Ground-state bootstrap of a circuit of four Josephson junctions on three islands

Superconducting islands 1, 2 and 3 and the ground, 0, are joined by the junctions 1–3 (area 0.5), 2–0, 2–3 (flux phase π) and 3–0 (two pairs at a time). A junction of the default area, 1, has capacitance C and Josephson energy 10, in units of e²/2C. A further capacitance 0.5C joins each of 1–0, 2–0 and 3–0. H = 4nᵀc⁻¹n + V, where c is the capacitance matrix in units of C, nⱼ = −i ∂/∂φⱼ counts Cooper pairs, with no cut-off, and
  V = −10 cos φ₂ − 5 cos(φ₁ − φ₃) + 10 cos(φ₂ − φ₃) − 10 cos 2φ₃.
Bound the ground energy E₀ on both sides.

Bounds, including derived ones, are rounded outwards (lower ones down, upper ones up). Gaps and growth factors come from the printed numbers.

Here c = [1, 0, −0.5; 0, 2.5, −1; −0.5, −1, 3], so the charging energy is (208n₁² + 32n₁n₂ + 80n₁n₃ + 88n₂² + 64n₂n₃ + 80n₃²)/47. The ground state is invariant under (φ₁, φ₂, φ₃) → (−φ₁, −φ₂, −φ₃). For an angle θ, write i[H, θ] = 2κm with [θ, m] = i, and V′ = i[m, V]. The stationarity of m sin tθ is the recursion 2κt⟨m cos tθ m⟩ = ⟨V′ sin tθ⟩ − ½κt³⟨cos tθ⟩. For instance, at t = 1:
  θ = φ₁ − φ₃: κ = 208/47, m = (21n₁ − 2n₂ − 5n₃)/26, V′ = (−10 sin φ₂ + 65 sin(φ₁ − φ₃) − 15 sin(φ₂ − φ₃) − 50 sin 2φ₃)/13
    ⟨m cos θ m⟩ = (3055 + 2350⟨cos(φ₁ + φ₃)⟩ − 2704⟨cos(φ₁ − φ₃)⟩ − 705⟨cos(φ₁ − φ₂)⟩ + 470⟨cos(φ₁ + φ₂ − φ₃)⟩ − 470⟨cos(φ₁ − φ₂ − φ₃)⟩ − 3055⟨cos(2φ₁ − 2φ₃)⟩ + 705⟨cos(φ₁ + φ₂ − 2φ₃)⟩ − 2350⟨cos(φ₁ − 3φ₃)⟩)/10816
  θ = φ₂: κ = 88/47, m = (2n₁ + 11n₂ + 4n₃)/11, V′ = (110 sin φ₂ − 10 sin(φ₁ − φ₃) − 70 sin(φ₂ − φ₃) + 80 sin 2φ₃)/11
    ⟨m cos θ m⟩ = (2585 − 484⟨cos φ₂⟩ − 1645⟨cos φ₃⟩ − 2585⟨cos 2φ₂⟩ + 235⟨cos(φ₁ + φ₂ − φ₃)⟩ − 235⟨cos(φ₁ − φ₂ − φ₃)⟩ + 1645⟨cos(2φ₂ − φ₃)⟩ − 1880⟨cos(φ₂ + 2φ₃)⟩ + 1880⟨cos(φ₂ − 2φ₃)⟩)/1936

For a real periodic F, H is the local energy ε = (H exp F)/exp F plus a positive form in the operators ∂ⱼ − ∂ⱼF. Take
  F = 1.4 cos φ₂ + 0.5 cos(φ₁ − φ₃) − 1.1 cos(φ₂ − φ₃) + 0.7 cos 2φ₃
  ∂₁F = −0.5 sin(φ₁ − φ₃)
  ∂₂F = −1.4 sin φ₂ + 1.1 sin(φ₂ − φ₃)
  ∂₃F = 0.5 sin(φ₁ − φ₃) − 1.1 sin(φ₂ − φ₃) − 1.4 sin 2φ₃
  ε = (−6339 − 8670 cos φ₂ + 2156 cos φ₃ − 700 cos(φ₁ + φ₃) − 3275 cos(φ₁ − φ₃) + 330 cos(φ₁ − φ₂) + 2156 cos 2φ₂ + 1848 cos(φ₂ + φ₃) + 8890 cos(φ₂ − φ₃) − 6150 cos 2φ₃ − 280 cos(φ₁ + φ₂ − φ₃) + 280 cos(φ₁ − φ₂ − φ₃) − 2156 cos(2φ₂ − φ₃) + 1568 cos(φ₂ + 2φ₃) − 1568 cos(φ₂ − 2φ₃) + 650 cos(2φ₁ − 2φ₃) − 330 cos(φ₁ + φ₂ − 2φ₃) + 700 cos(φ₁ − 3φ₃) + 1573 cos(2φ₂ − 2φ₃) − 1848 cos(φ₂ − 3φ₃) + 1960 cos 4φ₃)/1175
A sum of squares proves ε ≥ −24.7, so E₀ ≥ −24.7. With more harmonics,
  F = 1.7 cos φ₂ − 2.03 cos φ₃ + 0.53 cos(φ₁ − φ₃) − 0.04 cos 2φ₂ − 1.23 cos(φ₂ − φ₃) + 0.11 cos 2φ₃ + 0.09 cos(2φ₂ − φ₃)
  ε = (−1008323 + 107590 cos φ₁ − 1026428 cos φ₂ − 21348 cos φ₃ − 11660 cos(φ₁ + φ₃) − 311900 cos(φ₁ − φ₃) + 39114 cos(φ₁ − φ₂) + 290008 cos 2φ₂ − 257384 cos(φ₂ + φ₃) + 1076200 cos(φ₂ − φ₃) − 674910 cos 2φ₃ − 36040 cos(φ₁ + φ₂ − φ₃) − 107590 cos(φ₁ − 2φ₃) + 36040 cos(φ₁ − φ₂ − φ₃) − 954 cos(φ₁ − 2φ₂) − 29920 cos 3φ₂ + 12200 cos(2φ₂ + φ₃) − 237332 cos(2φ₂ − φ₃) + 29920 cos(φ₂ + 2φ₃) + 269708 cos(φ₂ − 2φ₃) − 89320 cos 3φ₃ + 73034 cos(2φ₁ − 2φ₃) + 1696 cos(φ₁ + 2φ₂ − φ₃) − 39114 cos(φ₁ + φ₂ − 2φ₃) + 11660 cos(φ₁ − 3φ₃) − 1696 cos(φ₁ − 2φ₂ − φ₃) + 704 cos 4φ₂ + 68856 cos(3φ₂ − φ₃) − 1408 cos(2φ₂ + 2φ₃) + 190777 cos(2φ₂ − 2φ₃) − 32472 cos(φ₂ − 3φ₃) + 4840 cos 4φ₃ + 954 cos(φ₁ + 2φ₂ − 2φ₃) − 2592 cos(4φ₂ − φ₃) − 44280 cos(3φ₂ − 2φ₃) + 792 cos(2φ₂ − 3φ₃) + 3078 cos(4φ₂ − 2φ₃))/117500
Now ε ≥ −24, so E₀ ≥ −24.

At level L, an operator O combines products of up to L of V's exponentials, and of up to L − 1 with one nⱼ. Every state has ⟨O†O⟩ ≥ 0, and the ground state is stationary and has ⟨O†[H, O]⟩ ≥ 0 too. The least and greatest ⟨H⟩ that they allow bound E₀, by exactly checked semidefinite duals. The gap is from the lower bound to the best trial energy, relative to the zero-point energy, E₀ − min V ≈ 12.5.

L | operators | lower, from ⟨O†O⟩ alone | lower | upper | gap | seconds
1 | 12 | −23.8 | −23.5 | none | 0.083 | 0.2
2 | 68 | −22.513 | −22.4689 | −6.1 | 5.5×10⁻⁴ | 14

Trial states give E₀ ≤ −21.54 (a product state) and E₀ ≤ −22.4620 (all |nⱼ| ≤ 13). With constraints left out at level 2:

restriction | lower | distance from the best trial energy grows by
only multiples of one term's angle | −22.484 | ×3.2
no new operator uses φ₁ − φ₃ | −22.75 | ×42
no new operator uses φ₂ | −22.489 | ×3.9

The constraints bound other means too. The last two columns are uncertified.

mean of | certified at level 2, with ⟨H⟩ ≤ the trial energy | an optimum of ⟨O†O⟩ ≥ 0 at level 1 | product state
cos(φ₁ − φ₃) | [0.644, 0.673] | 0.68 | 0.58
cos φ₂ | [0.88410, 0.88506] | 0.88 | 0.89
cos(φ₂ − φ₃) | [−0.8767, −0.8756] | −0.87 | −0.83
cos 2φ₃ | [0.7273, 0.7287] | 0.74 | 0.75

O = −0.5 sin φ₂ − sin(φ₁ − φ₃) − 0.4 sin(φ₂ − φ₃) has zero mean, ⟨O[H, O]⟩ ≤ 2.54 and ⟨O²⟩ ≥ 0.392, so E₁ − E₀ ≤ 6.480 (diagonalization gives 5.531). The harmonic approximation min V + ½Σω, with min V ≈ −35 and ω ≈ 6.21, 7.97, 12.65, gives −21.585, which is provably too high.